The quantum defect of the 1s ns series around a charge 8 with an inner particle of mass 2 and charge −1

In atomic units and in the continuum, with a fixed centre, H = p₁²/4 + p₂²/2 − 8/r₁ − 8/r₂ + 1/r₁₂. Write its levels with L = 0 and even parity as −64 + εₙ, for n = 1, 2, …, and bound εₙ.

Final and intermediate bounds are rounded outwards (lower ones down, upper ones up), with their coefficients rounded in the safe direction. Gaps come from the printed bounds.

1. Projection. Let P put particle 1 in e^(−16r), at −64. States orthogonal to P lie above −16 − 32 = −48 even without repulsion. As ⟨r₁²⟩ = 3/256 ≤ 0.109², Pr₁₂P ≤ √(r² + 0.109²)P, with r = r₂. By Cauchy–Schwarz 1/r₁₂ ≥ P(Pr₁₂P)⁻¹P, so the εₙ lie above the s levels of V = −8/r + 1/√(r² + 0.109²).

2. Tangents. With y = r/0.109, the repulsion is 0.109f(y)/r², where f = y²/√(1 + y²). Its slope y(y² + 2)/(1 + y²)^(3/2) rises until y = √2 and then stays above 1, so f lies above its tangents of slope at most 1, whose coefficients are rounded down here. Each gives a Coulomb potential with a 1/r² term, which is solved by lowering ℓ and n by some δ. The rows include the best of six tangents tried.
At y = 7/24, the line 0.538y − 0.0753 gives V ≥ −7.462/r − 0.00821/r², δ = 0.5 − √(0.5² − 0.01642) ≤ 0.0167 and ε₁ ≥ −7.462²/(2·0.9833²) ≥ −28.80.
At y = 5/12, the line 0.712y − 0.137 gives V ≥ −7.288/r − 0.0150/r², δ = 0.5 − √(0.5² − 0.03) ≤ 0.0310 and ε₁ ≥ −7.288²/(2·0.969²) ≥ −28.29.
At y = 8/15, the line 0.836y − 0.196 gives V ≥ −7.164/r − 0.0214/r², δ = 0.5 − √(0.5² − 0.0428) ≤ 0.0449 and ε₁ ≥ −7.164²/(2·0.9551²) ≥ −28.14.
At y = 3/4, the line 0.984y − 0.288 gives V ≥ −7.016/r − 0.0314/r², δ = 0.5 − √(0.5² − 0.0628) ≤ 0.0674 and ε₁ ≥ −7.016²/(2·0.9326²) ≥ −28.30.
At y² = (√5 − 1)/2, the line y − 0.301 gives V ≥ −7/r − 0.0329/r², δ = 0.5 − √(0.5² − 0.0658) ≤ 0.0709 and ε₁ ≥ −7²/(2·0.9291²) ≥ −28.39.

3. Trial states. The cloud of e^(−16r) has the potential 1/r − (16 + 1/r)e^(−32r) < 1/r. So outer orbitals of charge 7 give εₙ ≤ −49/(2n²), by min–max. For e^(−7r) the exponential term takes off a further (7/23)³·(16 + 23) ≥ 1.0, so ε₁ ≤ −49/2 − 1.0 = −25.5.

Result: −28.14 ≤ ε₁ ≤ −25.5. Relative to the fully screened binding energy, 49/2, the gaps are 13.5% (slope 0.538), 11.4% (slope 0.712), 10.8% (slope 0.836), 11.4% (slope 0.984) and 11.8% (slope 1). Higher up, with the best of these lines each time:
−6.59 ≤ −7²/(2·1.9291²) ≤ ε₂ ≤ −49/8 ≤ −6.12
−2.86 ≤ −7²/(2·2.9291²) ≤ ε₃ ≤ −49/18 ≤ −2.72
−1.009 ≤ −7²/(2·4.9291²) ≤ ε₅ ≤ −49/50 = −0.98
−0.06169 ≤ −7²/(2·19.9291²) ≤ ε₂₀ ≤ −49/800 = −0.06125
Every member's quantum defect lies between 0 and 0.0709.

Second case. With a fixed centre, H = p₁²/4 + p₂²/2 − 24/r₁ − 8/r₂ + 3/r₁₂. Write its levels with L = 0 and even parity as −576 + εₙ, for n = 1, 2, …, and bound εₙ.

1. Projection. Let P put particle 1 in e^(−48r), at −576. States orthogonal to P lie above −144 − 32 = −176 even without repulsion. As ⟨r₁²⟩ = 1/768 ≤ 0.0361², Pr₁₂P ≤ √(r² + 0.0361²)P, with r = r₂. By Cauchy–Schwarz 1/r₁₂ ≥ P(Pr₁₂P)⁻¹P, so the εₙ lie above the s levels of V = −8/r + 3/√(r² + 0.0361²).

2. Tangents. With y = r/0.0361, the repulsion is 0.1083f(y)/r², where f = y²/√(1 + y²).
At y = 8/15, the line 0.836y − 0.196 gives V ≥ −5.492/r − 0.0213/r², δ = 0.5 − √(0.5² − 0.0426) ≤ 0.0446 and ε₁ ≥ −5.492²/(2·0.9554²) ≥ −16.53.
At y = 3/4, the line 0.984y − 0.288 gives V ≥ −5.048/r − 0.0312/r², δ = 0.5 − √(0.5² − 0.0624) ≤ 0.0669 and ε₁ ≥ −5.048²/(2·0.9331²) ≥ −14.64.
At y² = (√5 − 1)/2, the line y − 0.301 gives V ≥ −5/r − 0.0326/r², δ = 0.5 − √(0.5² − 0.0652) ≤ 0.0702 and ε₁ ≥ −5²/(2·0.9298²) ≥ −14.46.

3. Trial states. The cloud of e^(−48r) has the potential 1/r − (48 + 1/r)e^(−96r) < 1/r. So outer orbitals of charge 5 give εₙ ≤ −25/(2n²), by min–max. For e^(−5r) the exponential term takes off a further 3·(5/53)³·(48 + 53) ≥ 0.25, so ε₁ ≤ −25/2 − 0.25 = −12.75.

Result: −14.46 ≤ ε₁ ≤ −12.75. Relative to the fully screened binding energy, 25/2, the gaps are 30.2% (slope 0.836), 15.1% (slope 0.984) and 13.7% (slope 1). Higher up, with the best of these lines each time:
−3.36 ≤ −5²/(2·1.9298²) ≤ ε₂ ≤ −25/8 ≤ −3.12
−1.457 ≤ −5²/(2·2.9298²) ≤ ε₃ ≤ −25/18 ≤ −1.388
−0.515 ≤ −5²/(2·4.9298²) ≤ ε₅ ≤ −1/2 = −0.5
−0.03148 ≤ −5²/(2·19.9298²) ≤ ε₂₀ ≤ −1/32 = −0.03125
Every member's quantum defect lies between 0 and 0.0702.